LiHe⁴⁺ at a bond length of 2.5, 4pπ state: a lower bound for an excited state, by cutting at its nodes

An electron moves around two fixed nuclei on the z axis: A, of charge 3, at z = −1.25, and B, of charge 2, at z = 1.25. Its distances are a from A and b from B. In atomic units, without the constant Coulomb energy between A and B,
  H = −∇²/2 + V, with V = −3/a − 2/b.
Use the prolate spheroidal coordinates λ = 2(a + b)/5 and μ = 2(a − b)/5, and let p = λ² − μ², so that λ ≥ 1, −1 ≤ μ ≤ 1 and V = 4μ/(5p) − 4λ/p. The eigenfunctions with angular momentum 1 about the axis can be taken to be (x + iy) times a function of λ times a function of μ. E is the energy of the one with two nodes in λ and no nodes in μ, named here by its united-atom limit. Numerically, E ≈ −0.603351 (computed). The task is to prove E ≥ −0.6037 without a basis set.

With the factor x + iy taken out, 3.125p(H + 0.6037) acts as the sum of
  L = −(λ² − 1)∂²/∂λ² − 4λ∂/∂λ + 1.8865625λ² − 12.5λ and
  M = −(1 − μ²)∂²/∂μ² + 4μ∂/∂μ + 2.5μ − 1.8865625μ².
Let F be L's eigenvalue with two nodes, and G be M's with no nodes. If −0.6037 is replaced by a higher energy, F + G falls, because p > 0, and it vanishes at E. So the claim is that F + G ≥ 0. Numerically F ≈ 0.7665 and G ≈ −0.7550, so the two lower bounds can afford to lose 0.0115 between them.

To bound an eigenvalue with n nodes, cut the range at any n points. Vanishing there is n conditions, so by the min–max principle the eigenvalue is at least the lowest of the pieces' own lowest eigenvalues, for functions that vanish at the cuts. Nothing is lost if the cuts are at the true nodes. By Barta's inequality, a piece's lowest eigenvalue is at least the infimum of w = Lφ/φ, or Mφ/φ, for any smooth φ that is positive inside it. Take φ to be exp(−S) times a factor that vanishes at the cuts, with separate coefficients in S on each piece. Each round works on one variable, and first tries moving its cuts, if any are free to move. If there are none, or that wins back too little of the loss, it adds a term instead. The terms to try are drawn at random from a short list, with some constants sized from the computed mean of λ on its outermost piece. They are judged by the total over the pieces, since moving the cuts can share out a gain. Optimized values are only computed. The losses come from the printed numbers, as does the final percentage, which is rounded up.

A hydrogen-like 4p orbital with this energy has its radial nodes at r ≈ 1.26 and 3.29. At that distance from the axis in the midplane, λ = √(1 + 0.64r²), so first cut at λ = 1.4 and 2.8. With only λ in S, some piece has no bound (computed), so include ln(λ) too.
On 1 ≤ λ ≤ 1.4, with φ = (1.4 − λ) exp(−αλ − β ln(λ)),
  w = −β(λ² − 1)/λ² + 4β + (4α − 12.5)λ + 1.8865625λ² − 2β(λ² − 1)/(λ(1.4 − λ)) − 2α(λ² − 1)/(1.4 − λ) + 4λ/(1.4 − λ) − (β/λ + α)²(λ² − 1).
The best choice is α ≈ 3.31 and β ≈ −0.715, for which inf w ≈ 9.8.
On 1.4 ≤ λ ≤ 2.8, with φ = (2.8 − λ)(λ − 1.4) exp(−αλ − β ln(λ)),
  w = −β(λ² − 1)/λ² + 4β + (4α − 12.5)λ + 1.8865625λ² + 2β(4.2 − 2λ)(λ² − 1)/(λ(2.8 − λ)(λ − 1.4)) − (2 + 16.8λ − 10λ²)/((2.8 − λ)(λ − 1.4)) + 2α(4.2 − 2λ)(λ² − 1)/((2.8 − λ)(λ − 1.4)) − (β/λ + α)²(λ² − 1).
The best choice is α ≈ 0.354 and β ≈ 2.59, for which inf w ≈ −1.3.
On λ ≥ 2.8, with φ = (λ − 2.8) exp(−αλ − β ln(λ)),
  w = −β(λ² − 1)/λ² + 4β + (4α − 12.5)λ + 1.8865625λ² + 2β(λ² − 1)/(λ(λ − 2.8)) + 2α(λ² − 1)/(λ − 2.8) − 4λ/(λ − 2.8) − (β/λ + α)²(λ² − 1).
The best choice is α ≈ 1.37 and β ≈ −1.49, for which inf w ≈ −5.8.

μ needs no cut.
On −1 ≤ μ ≤ 1, with φ = exp(−αμ),
  w = −α²(1 − μ²) + (2.5 − 4α)μ − 1.8865625μ².
The best choice is α ≈ 0.625, for which inf w ≈ −1.89.

Round 1. The bounds lose 6.6 on F and 1.1 on G, so work on F. The lowest piece is λ ≥ 2.8. A piece's level rises as it shrinks, so adjust the cuts numerically, towards equal bounds. Rounded, the new cuts are at λ = 1.739 and 3.445, and inf w on the pieces is 0.501, 0.492 and 0.497.

Round 2. The bounds lose 0.27 on F and 1.1 on G, so work on G. The best S is about 0.625μ, for which w is −1.6, −0.8, −0.4, −0.6 and −1.3 at μ = −0.9, −0.5, 0, 0.4 and 0.8. Try another term in S:
  term | inf w
  1/(2 + μ) | −1.100
  ln(2 + μ) | −1.000
  μ⁶ | −1.241
Keep ln(2 + μ), so that S = αμ + β ln(2 + μ).

Round 3. The bounds lose 0.27 on F and 0.25 on G, so work on F. An attempt to move the cuts gains little. The piece whose bound is furthest below its own computed level is λ ≥ 3.445, where the best S is about 1.3735λ − 2 ln(λ), for which w is 18.40, 1.26, 0.75, 4.50 and 12.74 at λ = 3.6, 4.3, 5.6, 9.1 and 15.8. Try another term in S:
  term | inf w on each piece
  ln(5 + λ) | 0.556, 0.507, 1.205
  1/λ | 0.552, 0.511, 1.241
  1/(1 + λ) | 0.550, 0.501, 1.210
  ln(1 + λ) | 0.554, 0.509, 1.229
Keep 1/λ, which has the highest total, so that S = αλ + β ln(λ) + γ/λ.

Round 4. The bounds lose 0.26 on F and 0.25 on G, so work on F. The lowest piece is 1.739 ≤ λ ≤ 3.445. A piece's level rises as it shrinks, so adjust the cuts numerically, towards equal bounds. Rounded, the new cuts are at λ = 1.7267 and 3.4051, and inf w on the pieces is 0.7499, 0.7507 and 0.7496.

Round 5. The bounds lose 0.017 on F and 0.25 on G, so work on G. The best S is about 0.003μ + 1.2 ln(2 + μ), for which w is −0.26, −1.00, −0.66, −0.49 and −0.71 at μ = −0.9, −0.5, 0, 0.4 and 0.8. Try another term in S:
  term | inf w
  ln(2 − μ) | −0.7723
  1/(2 − μ) | −0.7878
  ln(1 + μ²) | −0.8518
Keep ln(2 − μ), so that S = αμ + β ln(2 + μ) + γ ln(2 − μ).

Round 6. The bounds lose 0.017 on F and 0.017 on G, so work on G. The best S is about 1.1437μ + 0.14 ln(2 + μ) + 1.07 ln(2 − μ), for which w is −0.732, −0.770, −0.763, −0.766 and −0.481 at μ = −0.9, −0.5, 0, 0.4 and 0.8. Try another term in S:
  term | inf w
  μ⁴ | −0.7571
  ln(1 + μ²) | −0.7595
  1/(2 + μ) | −0.7649
Keep μ⁴, so that S = αμ + β ln(2 + μ) + γ ln(2 − μ) + δμ⁴.

Round 7. The bounds lose 0.017 on F and 0.0021 on G, so work on F. An attempt to move the cuts gains little. The piece whose bound is furthest below its own computed level is λ ≥ 3.4051, where the best S is about 1.291535λ − 0.46 ln(λ) + 5.7/λ, for which w is 4.278, 0.752, 0.760, 1.643 and 15.558 at λ = 3.5, 4.2, 5.6, 9 and 15.8. Try another term in S:
  term | inf w on each piece
  1/(5 + λ) | 0.7574, 0.7511, 0.7503
  ln(1 + λ) | 0.7570, 0.7511, 0.7713
  λ² | 0.7580, 0.7510, 0.7496
  λ³ | 0.7585, 0.7510, 0.7496
On the unbounded piece, λ² or λ³ would send w to −∞, so neither is ever used there, and the last entry in such a row is just the old bound.
Keep ln(1 + λ), which has the highest total, so that S = αλ + β ln(λ) + γ/λ + δ ln(1 + λ).

Round 8. The bounds lose 0.015 on F and 0.0021 on G, so work on F. The lowest piece is 1.7267 ≤ λ ≤ 3.4051. A piece's level rises as it shrinks, so adjust the cuts numerically, towards equal bounds. Rounded, the new cuts are at λ = 1.72652 and 3.40417, and inf w on the pieces is 0.7600, 0.7599 and 0.7599.

The bounds are now about 0.7599 and −0.7571, whose sum is safely positive. So it is enough to prove F ≥ 0.759 and G ≥ −0.759. On each piece, try subsets of the terms, and keep the fewest that leave room for rounding. Round their coefficients one at a time, optimizing the rest again. With these rounded coefficients, each piece's inequality is one for a polynomial on an interval, and is proved by Bernstein subdivision:
  1 ≤ λ ≤ 1.72652: φ = (1.72652 − λ) exp(−S) with S = 3.743λ + 6.324 ln(λ) + 1.6/λ − 14 ln(1 + λ) gives w ≥ 0.759
  1.72652 ≤ λ ≤ 3.40417: φ = (3.40417 − λ)(λ − 1.72652) exp(−S) with S = 1.3716λ − 0.242 ln(λ) − 0.077/λ − 0.3 ln(1 + λ) gives w ≥ 0.759
  λ ≥ 3.40417: φ = (λ − 3.40417) exp(−S) with S = 1.3734λ + 17.204 ln(λ) + 16.9/λ − 19 ln(1 + λ) gives w ≥ 0.759
  −1 ≤ μ ≤ 1: φ = exp(−S) with S = 0.956μ + 0.3 ln(2 + μ) + 0.84 ln(2 − μ) + 0.016μ⁴ gives w ≥ −0.759
Hence F + G ≥ 0, and E ≥ −0.6037, which is within 0.058% of the computed E.